Counting the levels of a harmonic trap with a Gaussian dimple

In the continuum in three dimensions, H = −½∇² + V(r) (ħ = 1, unit mass), with V(r) = r²/2 − e^(−0.5r²). For E = 8, 6 and 4, limit the number N(ℓ) of levels below E with angular momentum ℓ, and the total Σ(2ℓ + 1)N(ℓ).

Limits and their constants are rounded outwards to the digits shown (lower ones down, upper ones up), before being turned into whole counts. The tables' limits and the percentages come from the printed numbers.

In t = ln r, N(ℓ) counts the levels of −d²/dt² − q below −λ², where λ = ℓ + ½ and q = r²(E − V)/0.5. At E = 8, q = 16r² − r⁴ + 2r²e^(−0.5r²), which peaks at r ≈ 2.8 and vanishes at 4.00. As q ≤ 64.3 ≤ 8.5², only ℓ ≤ 7 can count (Hardy). Each nodal interval needs its own share of ∫q₊^p dt, where q₊ = max(q, 0) (Bargmann for p = 1, otherwise Glaser–Martin–Grosse–Thirring):
∫q₊ dt ≈ 65.9993, times 1/2, gives N ≤ 32.9997/λ
∫q₊² dt ≈ 2828.7, times 3/16, gives N ≤ 530.4/λ³
∫q₊⁴ dt ≈ 8001900, times 945/8192, gives N ≤ 923100/λ⁷
∫√q₊ dt ≈ 12.885, times 2/π, gives N ≤ 8.21, as V is monotonic (Calogero–Cohn)
Solvable wells in t, with y ∝ r^b, give both limits. Morse's c + A(2y − y²) has ⌈(√A − √(λ² − c))/|b| − ½⌉ levels. A negative count means none. Interval arithmetic proves:
(a) Aimed at ℓ = 0, y = (r/2.8)² allows q ≥ 64(2y − y²), so N ≥ ⌈3.500 − λ/2⌉.
(b) Aimed at ℓ = 5, y = (r/2.8)² allows q ≤ 5.69 + 59(2y − y²), so N ≤ ⌈3.341 − √(λ² − 5.69)/2⌉ for λ² > 5.69.
(c) Aimed at ℓ = 0, y = (r/3.1)² allows q ≤ 0.07 + 84(2y − y²), so N ≤ ⌈4.083 − √(λ² − 0.07)/2⌉.
The table has the three integral limits that depend on λ, which are to be rounded down, and the lettered ones, which are to be rounded up. Then come the range that all the limits prove, Calogero and Cohn's included, and the true N from a validated node count.
ℓ | p=1 | p=2 | p=4 | (a) | (b) | (c) | proved | N
0 | 65.9994 | 4250 | 119000000 | 3.25 | none | 3.88 | 4 | 4
1 | 21.9998 | 158 | 54100 | 2.75 | none | 3.35 | 3–4 | 3
2 | 13.2 | 33.95 | 1520 | 2.25 | 2.97 | 2.85 | 3 | 3
3 | 9.43 | 12.4 | 144 | 1.75 | 2.07 | 2.34 | 2–3 | 2
4 | 7.34 | 5.83 | 24.8 | 1.25 | 1.44 | 1.84 | 2 | 2
5 | 5.99995 | 3.19 | 6.07 | 0.75 | 0.87 | 1.34 | 1 | 1
6 | 5.08 | 1.94 | 1.89 | 0.25 | 0.32 | 0.84 | 1 | 1
7 | 4.40 | 1.26 | 0.70 | −0.25 | −0.21 | 0.34 | 0 | 0
The total, 84, is bracketed by 4 + 9 + 15 + 14 + 18 + 11 + 13 = 84 and 4 + 12 + 15 + 21 + 18 + 11 + 13 = 94. For ℓ ≤ 7, Bargmann alone allows 499, and all the integrals 219. Numerically, as λ rises from ½, N drops at λ ≈ 1.20, 3.16, 5.10 and 7.04. These have Σλ ≈ 16.50 and Σλ³ ≈ 514.8, which are 50% and 97% of their Lieb–Thirring limits, 32.9997 and 530.4.

At E = 6, q = 12r² − r⁴ + 2r²e^(−0.5r²), which peaks at r ≈ 2.4 and vanishes at 3.46. As q ≤ 36.61 ≤ 6.5², only ℓ ≤ 5 can count. The integrals are about 37.995, 930.32, 855220 and 9.7957, so N ≤ 18.998/λ, 174.5/λ³, 98660/λ⁷ and 6.24.
(a) Aimed at ℓ = 0, y = (r/2.4)² allows q ≥ 36(2y − y²), so N ≥ ⌈2.500 − λ/2⌉.
(b) Aimed at ℓ = 4, y = (r/2.5)² allows q ≤ 2.81 + 35(2y − y²), so N ≤ ⌈2.459 − √(λ² − 2.81)/2⌉ for λ² > 2.81.
(c) Aimed at ℓ = 0, y = (r/2.6)² allows q ≤ 0.13 + 45(2y − y²), so N ≤ ⌈2.855 − √(λ² − 0.13)/2⌉.
ℓ | p=1 | p=2 | p=4 | (a) | (b) | (c) | proved | N
0 | 37.996 | 1400 | 12700000 | 2.25 | none | 2.69 | 3 | 3
1 | 12.7 | 51.8 | 5780 | 1.75 | none | 2.13 | 2–3 | 2
2 | 7.60 | 11.2 | 162 | 1.25 | 1.54 | 1.62 | 2 | 2
3 | 5.43 | 4.07 | 15.4 | 0.75 | 0.93 | 1.12 | 1 | 1
4 | 4.23 | 1.92 | 2.65 | 0.25 | 0.38 | 0.62 | 1 | 1
5 | 3.46 | 1.05 | 0.65 | −0.25 | −0.16 | 0.12 | 0 | 0
The total, 35, is bracketed by 3 + 6 + 10 + 7 + 9 = 35 and 3 + 9 + 10 + 7 + 9 = 38.

At E = 4, q = 8r² − r⁴ + 2r²e^(−0.5r²), which peaks at r ≈ 2.0 and vanishes at 2.83. As q ≤ 17.11 ≤ 4.5², only ℓ ≤ 3 can count. The integrals are about 17.964, 206.42, 41576 and 6.7476, so N ≤ 8.982/λ, 38.71/λ³, 4797/λ⁷ and 4.30.
(a) Aimed at ℓ = 2, y = (r/2)² allows q ≥ −0.16 + 17(2y − y²), so N ≥ ⌈1.561 − √(λ² + 0.16)/2⌉.
(b) Aimed at ℓ = 0, y = (r/1.9)² allows q ≥ 16(2y − y²), so N ≥ ⌈1.500 − λ/2⌉.
(c) Aimed at ℓ = 2, y = (r/2)² allows q ≤ 2.3 + 15(2y − y²), so N ≤ ⌈1.437 − √(λ² − 2.3)/2⌉ for λ² > 2.3.
(d) Aimed at ℓ = 0, y = (r/2.2)² allows q ≤ 0.07 + 23(2y − y²), so N ≤ ⌈1.898 − √(λ² − 0.07)/2⌉.
ℓ | p=1 | p=2 | p=4 | (a) | (b) | (c) | (d) | proved | N
0 | 17.97 | 310 | 615000 | 1.24 | 1.25 | none | 1.69 | 2 | 2
1 | 5.99 | 11.5 | 281 | 0.78 | 0.75 | none | 1.16 | 1–2 | 1
2 | 3.60 | 2.48 | 7.86 | 0.29 | 0.25 | 0.45 | 0.66 | 1 | 1
3 | 2.57 | 0.91 | 0.75 | −0.21 | −0.25 | −0.14 | 0.16 | 0 | 0
The total, 10, is bracketed by 2 + 3 + 5 = 10 and 2 + 6 + 5 = 13.